NH⁷⁺ at a bond length of 0.3: a moment bootstrap for the energy, and which identities to add

An electron moves around two fixed nuclei on the z axis: A, of charge 7, at z = −0.15, and B, of charge 1, at z = 0.15. Its distances are a from A and b from B. E is the ground-state energy. In atomic units, without the constant Coulomb energy between A and B,
  H = −∇²/2 + V, with V = −7/a − 1/b.
A large variational calculation gives E ≈ −27.7455 (computed), and the continuum starts at 0. The task is to prove a lower bound without a basis set.

The configurations are |a − b| ≤ 0.3 ≤ a + b. Let c = (a² + b² − 0.09)/(2ab), the cosine of the angle between the directions to A and B. The lowest state is unique and has no nodes, so it is a function of a and b. With Δ = ∇²,
  |∇a|² = 1, |∇b|² = 1, ∇a·∇b = c, Δa = 2/a, Δb = 2/b.

Let ψ be the lowest state, ⟨X⟩ the mean of X with weight |ψ|², and g = ∇ ln ψ. For any function f, ⟨f(H − E)⟩ = 0, which after integrating by parts reads
  ⟨f|g|²/2 + f(V − E) − Δf/4⟩ = 0.
For any vector field Y, integrating by parts gives
  ⟨Y·g + div Y/2⟩ = 0,
where div(h∇v) = ∇h·∇v + hΔv. Here Y and ∇f must stay bounded near the charges, have no jumps, and grow at most like a power, so that no boundary term is left. The bootstrap keeps a few of these identities, forgets that they come from a wave function, and allows any probability distribution of the configuration and of g that satisfies them. The bound is the lowest energy of any allowed distribution. An identity that this distribution already satisfies can't improve it alone. One that it violates may not either, if other distributions tie with it. To prove a bound, add the identities with multipliers, so that f and Y become sums. Completing the square in g gives
  ⟨f(V − E) − Δf/4 + div Y/2 − |Y|²/(2f)⟩ ≤ 0, provided that f ≥ 0.
So if the function in these brackets is nowhere negative with E₀ in place of E, then (E − E₀)⟨f⟩ ≥ 0, and E ≥ E₀. “Proved” means that this was verified rigorously for all configurations by Bernstein subdivision. Proved bounds are rounded down, and the gaps and their percentages come from the bounds and E as printed. Limits are for ε → 0⁺, and a vanishing probability can still add to a mean that is large there. The distributions are rounded, so they meet even the kept identities only to within about 3% of their terms.

Each round scans a list of 28 simple identities for single additions, taking each f with its matching Y. It also looks for groups, by adding all the identities up to some degree and, if they gain, dropping the least useful in turn. It sets aside additions that gain too little, are numerically doubtful, or would bring more than 6 new identities or 17 in all. Of the rest it keeps the one with the largest estimate of ln(old gap/new gap)/(n + 1), even if another has a better bound. Here n is the number of identities added, and the gap is to the computed E. Any other additions shown are picked afterwards, and only if their bounds are worse and don't nearly tie. The tests on the distributions also come afterwards, and play no part in the choice.

Start with (1), (2) and (3):
  (1) f = 1: ⟨|g|²⟩/2 − 7⟨1/a⟩ − ⟨1/b⟩ − E = 0.
  (2) Y = ∇a: ⟨∇a·g⟩ + ⟨1/a⟩ = 0.
  (3) Y = ∇b: ⟨∇b·g⟩ + ⟨1/b⟩ = 0.
With f = 1 and Y = 7∇a + ∇b, E ≥ −32 is proved, which leaves a gap of 4.3 to the computed E.
The allowed distribution with the lowest energy is about this one (computed), which no wave function has:
  probability 1 at a = 0.2, b = 0.5 (on the axis, on the side of A), with g = −7∇a − ∇b
  probability 6ε at a = 0.3 + ε, b = ε (at B), with g = −7∇a − ∇b
  probability 3ε at a = ε, b = 0.3 + ε (at A), with g = −7∇a − ∇b

Round 1. Some of the candidate identities, tested on this distribution with E = −32:
  (4) f = b: ⟨b|g|²⟩/2 − ⟨1/b⟩/2 − 1 − 7⟨b/a⟩ − E⟨b⟩ = 0.
    Here the left side is 16.0 − 4.0 − 1.0 − 23.8 + 16.0 ≈ 3.2.
  (5) Y = b∇a: ⟨b∇a·g⟩ + ⟨b/a⟩ + ⟨c⟩/2 = 0.
    Here the left side is −4.00 + 3.40 + 0.50 ≈ −0.10.
  (6) Y = a∇a: ⟨a∇a·g⟩ + 3/2 = 0.
    Here the left side is −1.60 + 1.50 ≈ −0.10.
  (7) Y = b∇b: ⟨b∇b·g⟩ + 3/2 = 0.
    Here the left side is −4.00 + 1.50 ≈ −2.50.
  (8) f = ab: ⟨ab|g|²⟩/2 − ⟨a/b⟩/2 − ⟨b/a⟩/2 − ⟨a⟩ − 7⟨b⟩ − ⟨c⟩/2 − E⟨ab⟩ = 0.
    Here the left side is 3.20 − 1.10 − 1.70 − 0.20 − 3.50 − 0.50 + 3.20 ≈ −0.60.
  (9) Y = ab∇a: ⟨ab∇a·g⟩ + 3⟨b⟩/2 + ⟨ac⟩/2 = 0.
    Here the left side is −0.800 + 0.750 + 0.100 ≈ 0.050.
  (10) Y = ab∇b: ⟨ab∇b·g⟩ + 3⟨a⟩/2 + ⟨bc⟩/2 = 0.
    Here the left side is −0.800 + 0.300 + 0.250 ≈ −0.250.
  (11) f = b²: ⟨b²|g|²⟩/2 − 3/2 − 7⟨b²/a⟩ − ⟨b⟩ − E⟨b²⟩ = 0.
    Here the left side is 8.0 − 1.5 − 10.6 − 0.5 + 8.0 ≈ 3.4.
  (12) Y = b²∇a: ⟨b²∇a·g⟩ + ⟨b²/a⟩ + ⟨bc⟩ = 0.
    Here the left side is −2.00 + 1.52 + 0.50 ≈ 0.02.
  (13) Y = b²∇b: ⟨b²∇b·g⟩ + 2⟨b⟩ = 0.
    Here the left side is −2.00 + 1.00 ≈ −1.00.
Adding identities to those kept so far would give (computed):
  (8), (9) and (10): no gain (meaning under about 1% of what is left to gain)
  (4), (5), (6) and (7): E ≥ −28.2
  (11), (12) and (13): E ≥ −29.7
Keep (4), (5), (6) and (7). Leaving one of them out would give, for example (computed):
  (4), (5) and (6) alone: E ≥ −28.6
  (4), (5) and (7) alone: E ≥ −29.1
With f = 1 + 1.531b and Y = (6.026 − 0.8a + 14b)∇a + (1.85 − 1.7b)∇b, E ≥ −28.25 is proved, which leaves a gap of 0.50.
The allowed distribution with the lowest energy is about this one (computed), which no wave function has:
  probability 0.892 at a = 0.133, b = 0.33 (on the side of A), with g = −7∇a − 0.86∇b
  probability 0.1 at a = 0.373, b = 0.073 (on the axis, on the side of B), with g = −6.07∇a − 1.6∇b
  probability 0.008 at a = 0.02, b = 0.28 (between A and B, on the side of A), with g = −6.95∇a − 0.96∇b
  probability 0.045ε at a = 1/ε, b = 1/ε + 0.3 (far away, on the axis, on the side of A), with g = −8.62∇a + 1.1∇b

Round 2. Some of the candidate identities, tested on this distribution with E = −28.25:
  (11) as above.
    Here the left side tends to +∞.
  (13) as above.
    Here the left side tends to −∞.
  (12) as above.
    Here the left side tends to −∞.
  (8) as above.
    Here the left side tends to +∞.
  (9) as above.
    Here the left side tends to −∞.
  (10) as above.
    Here the left side tends to −∞.
Adding identities to those kept so far would give (computed):
  (8), (9) and (10): E ≥ −28.16
  (11), (12) and (13): E ≥ −28.02
Keep (11), (12) and (13). Leaving one of them out would give, for example (computed):
  (11) and (13) alone: E ≥ −28.05
  (11) and (12) alone: E ≥ −28.19
With f = 1 + 0.765b + 0.2b² and Y = (5.822 − 0.5a + 11b − 4b²)∇a + (1.445 − 2.9b + 3b²)∇b, E ≥ −28.03 is proved, which leaves a gap of 0.28.
The allowed distribution with the lowest energy is about this one (computed), which no wave function has:
  probability 0.46 at a = 0.211, b = 0.342 (on the side of A), with g = −7.01∇a − 0.63∇b
  probability 0.27 at a = 0.214, b = 0.514 (on the axis, on the side of A), with g = −7.13∇a − 0.52∇b
  probability 0.16 at a = 0.046, b = 0.254 (between A and B, on the side of A), with g = −6.9∇a − 0.75∇b
  probability 0.11 at a = 0.392, b = 0.092 (on the axis, on the side of B), with g = −6.16∇a − 1.1∇b

Round 3. Some of the candidate identities, tested on this distribution with E = −28.03:
  (14) f = a: ⟨a|g|²⟩/2 − ⟨1/a⟩/2 − 7 − ⟨a/b⟩ − E⟨a⟩ = 0.
    Here the left side is 5.58 − 3.60 − 7.00 − 0.89 + 5.76 ≈ −0.15.
  (15) Y = a∇b: ⟨a∇b·g⟩ + ⟨a/b⟩ + ⟨c⟩/2 = 0.
    Here the left side is −1.11 + 0.89 + 0.22 ≈ 0.00.
Adding identities to those kept so far would give (computed):
  (14): E ≥ −27.909
  (15): no gain
Keep (14). With f = 1 − 0.9a + 0.83b + 0.09b² and Y = (5.83 − 6.7a + 9b − 2b²)∇a + (1.168 − 1.64b + 1.6b²)∇b, E ≥ −27.916 is proved, which leaves a gap of 0.17.
The allowed distribution with the lowest energy is about this one (computed), which no wave function has:
  probability 0.635 at a = 0.22, b = 0.295 (on the side of A), with g = −6.48∇a − 0.78∇b
  probability 0.26 at a = 0.244, b = 0.544 (on the axis, on the side of A), with g = −6.75∇a − 0.6∇b
  probability 0.07 at a = 0.025, b = 0.275 (between A and B, on the side of A), with g = −6.59∇a − 0.69∇b
  probability 0.035 at a = 0.346, b = 0.046 (on the axis, on the side of B), with g = −5.39∇a − 1.5∇b

Round 4. Some of the candidate identities, tested on this distribution with E = −27.916:
  (16) f = b³: ⟨b³|g|²⟩/2 − 3⟨b⟩ − 7⟨b³/a⟩ − ⟨b²⟩ − E⟨b³⟩ = 0.
    Here the left side is 1.53 − 1.05 − 2.13 − 0.14 + 1.66 ≈ −0.13.
  (17) Y = b³∇a: ⟨b³∇a·g⟩ + ⟨b³/a⟩ + 3⟨b²c⟩/2 = 0.
    Here the left side is −0.426 + 0.304 + 0.137 ≈ 0.015.
  (18) Y = b³∇b: ⟨b³∇b·g⟩ + 5⟨b²⟩/2 = 0.
    Here the left side is −0.349 + 0.344 ≈ −0.005.
  (9) as above.
    Here the left side is −0.539 + 0.524 + 0.061 ≈ 0.046.
  (19) Y = a²∇a: ⟨a²∇a·g⟩ + 2⟨a⟩ = 0.
    Here the left side is −0.350 + 0.434 ≈ 0.084.
  (10) as above.
    Here the left side is −0.380 + 0.326 + 0.095 ≈ 0.041.
Adding identities to those kept so far would give (computed):
  (9): E ≥ −27.890
  (16), (17) and (18): E ≥ −27.845
  (19): E ≥ −27.905
  (10): E ≥ −27.904
Keep (16), (17) and (18). Leaving one of them out would give, for example (computed):
  (16) and (17) alone: E ≥ −27.858
  (16) and (18) alone: E ≥ −27.908
With f = 1 − 0.7a + 1.59b − 4.47b² + 4.96b³ and Y = (5.6582 − 5.29a + 16.6b − 40b² + 40b³)∇a + (1.713 − 7.62b + 12.5b² − 3b³)∇b, E ≥ −27.849 is proved, which leaves a gap of 0.10.
The allowed distribution with the lowest energy is about this one (computed), which no wave function has:
  probability 0.526 at a = 0.218, b = 0.458 (on the side of A), with g = −6.78∇a − 0.5∇b
  probability 0.19 at a = 0.35, b = 0.14 (on the side of B), with g = −6.04∇a − 0.98∇b
  probability 0.14 at a = 0.175, b = 0.304 (on the side of A), with g = −6.63∇a − 0.43∇b
  probability 0.14 at a = 0.045, b = 0.255 (between A and B, on the side of A), with g = −6.62∇a − 0.46∇b
  probability 0.004 at a = 1, b = 1 (in the midplane), with g = −7.13∇a − 1.5∇b

Round 5. Some of the candidate identities, tested on this distribution with E = −27.849:
  (20) f = a²b: ⟨a²b|g|²⟩/2 − ⟨a²/b⟩/2 − 3⟨b⟩/2 − ⟨a²⟩ − 7⟨ab⟩ − ⟨ac⟩ − E⟨a²b⟩ = 0.
    Here the left side is 0.547 − 0.120 − 0.525 − 0.057 − 0.524 − 0.137 + 0.559 ≈ −0.257.
  (21) Y = a²b∇a: ⟨a²b∇a·g⟩ + 2⟨ab⟩ + ⟨a²c⟩/2 = 0.
    Here the left side is −0.147 + 0.150 + 0.019 ≈ 0.022.
  (22) Y = a²b∇b: ⟨a²b∇b·g⟩ + 3⟨a²⟩/2 + ⟨abc⟩ = 0.
    Here the left side is −0.120 + 0.085 + 0.053 ≈ 0.018.
  (9) as above.
    Here the left side is −0.534 + 0.525 + 0.068 ≈ 0.059.
  (15) as above.
    Here the left side is −1.04 + 0.83 + 0.22 ≈ 0.01.
  (23) Y = a²∇b: ⟨a²∇b·g⟩ + ⟨a²/b⟩ + ⟨ac⟩ = 0.
    Here the left side is −0.294 + 0.240 + 0.137 ≈ 0.083.
Adding identities to those kept so far would give (computed):
  (9): E ≥ −27.815
  (20), (21) and (22): E ≥ −27.790
  (15): no gain
  (23): E ≥ −27.838
Keep (20), (21) and (22). Leaving one of them out would give, for example (computed):
  (20) and (21) alone: E ≥ −27.801
  (20) and (22) alone: E ≥ −27.825
With f = 1 − 0.04a + 2.447b − 6.47b² − 1.54a²b + 6.05b³ and Y = (5.7666 − 1.21a + 24b − 57b² − 11a²b + 50b³)∇a + (2.2424 − 9.8b + 14.3b² − 3a²b − 3b³)∇b, E ≥ −27.792 is proved, which leaves a gap of 0.047.

With 17 identities, the gap is 1.1% of the first one, and 0.17% of the binding energy.